Temple's bound for an excited level of H₈⁷⁺ as a 4-pointed star

Nuclei 1–4 (charge 1) are at height z = 0, 1.4 from the z axis, at azimuths 0°, 90°, 180° and 270°; nuclei 5–8 (charge 1) are at height z = 0, 2.4 from the z axis, at azimuths 45°, 135°, 225° and 315°. They are held fixed. An electron in ℝ³, at distances r₁, …, r₈ from them, has H = −½Δ − 1/r₁ − … − 1/r₈ in atomic units. We enclose the lowest level E that transforms like z under D₄h, about the centroid, from a trial function's mean ⟨H⟩ and variance σ².

Bounds are rounded outwards (lower ones down, upper ones up), and gaps come from the printed numbers. Each basis's ⟨H⟩ and Eckart's numerator are rounded up, and ρ and Eckart's denominator down.

The point group D₄h makes the sites within {1–4} and {5–8} equivalent. The distances, which the sums use unrounded, are
site | to 1 | to 2 | to 3 | to 4 | to 5 | to 6 | to 7 | to 8 | others' charge/distance, summed
1 | 0 | 1.98 | 2.8 | 1.98 | 1.72 | 3.53 | 3.53 | 1.72 | 3.09
5 | 1.72 | 1.72 | 3.53 | 3.53 | 0 | 3.39 | 4.8 | 3.39 | 2.52

All trial functions below have E's symmetry. If ρ is at most the next level of that symmetry, then ⟨(H−E)(H−ρ)⟩ ≥ 0, so E ≥ ⟨H⟩ − σ²/(ρ − ⟨H⟩) once ⟨H⟩ < ρ. Birman–Schwinger with N Sturmian shells on each of the 8 sites and a bounded tail certifies these floors under the first three such levels:
N | lowest | second | third | time
2 | −4.15 | −3.95 | −3.56 | 10 ms
4 | −2.73 | −1.97 | −1.78 | 10 ms
6 | −2.65 | −1.73 | −1.57 | 20 ms
8 | −2.65 | −1.71 | −1.55 | 40 ms
12 | −2.64 | −1.71 | −1.54 | 0.2 s
20 | −2.640 | −1.703 | −1.540 | 5.8 s
So take ρ = −1.71.

Now give each site Gaussians with exponents 0.015×2.5ʲ, j = 0–16 for p, 0–7 for d and 2–5 for f, and keep their combinations of that symmetry; the interval integrals take 16 s. Temple uses the Ritz vector, and Lehmann's bound is Temple's maximized over the basis, which grows in j or in angular momentum, whichever gives the smaller σ². The split is the percentage of σ² within 0.1 of a site, from 0.1 to 1, and beyond 1 (uncertified).
basis | size | ⟨H⟩ | σ² ≤ | split | Temple | Lehmann | its gap/(−E)
p, j≤4 | 10 | −2.6084 | 0.0728 | <1/34/66 | −2.690 | −2.661 | 2.0%
pd, j≤4 | 20 | −2.6354 | 0.0254 | 1/70/29 | −2.663 | −2.659 | 0.89%
pd, j≤6 | 28 | −2.63788 | 0.00641 | 5/33/62 | −2.6448 | −2.6424 | 0.17%
pdf, j≤6 | 44 | −2.63892 | 0.00213 | 14/74/12 | −2.6413 | −2.6411 | 0.083%
pdf, j≤8 | 50 | −2.638964 | 0.000424 | 24/24/52 | −2.63943 | −2.63935 | 0.015%
pdf, j≤11 | 56 | −2.638964 | 0.000297 | 1/24/75 | −2.63929 | −2.63922 | 0.0097%
pdf, j≤16 | 66 | −2.638964 | 0.000301 | 2/24/74 | −2.63929 | −2.63922 | 0.0097%
In the last row Temple's bound is 0.000301/0.929 ≈ 0.00032 under ⟨H⟩, and beats the Sturmian floor −2.640.

Raising the top exponent from 3.7 to 23 divides σ² by 5.0 and lifts Temple's bound by 0.0019, while the unrounded ⟨H⟩ moves by 3×10⁻⁵. In the row p, j≤4, Lehmann's vector cuts Temple's error, measured from −2.638964, 2.3-fold although only 86% of it is the wanted state; 14% is the last row's second Ritz state, at −1.70.

Leaving out some of the 66 functions moves the two unrounded bounds as follows:
left out | ⟨H⟩ rises by | Lehmann falls by
j>8 | 5.0×10⁻⁷ | 0.00013
exponents up to 0.0375 | −5.4×10⁻⁷ | 6.3×10⁻⁷
d | 0.0026 | 0.0018
f | 0.0011 | 0.0015
those on {1–4} | 0.038 | 0.019
those on {5–8} | 0.00076 | 0.0035

The second level's floor from N = 2, −3.95, is under E itself and can't serve as ρ. With ρ = −1.97 from N = 4, Temple's last gap would be 0.00045 in place of 0.00032. Lehmann's method with two levels under ρ = −1.54 gives E ≥ −2.63916. Its floor for the second level of this symmetry is no better than the Sturmian one, which, with the second Ritz value, puts that level in [−1.70300, −1.70223], which is [0.93596, 0.93693] above E. By Eckart's inequality, at most (⟨H⟩ − E)/(ρ − E) ≤ 0.00020/0.929 ≤ 0.00022 of the last Ritz vector's squared norm lies outside the true state. Altogether −2.63916 ≤ E ≤ −2.638964.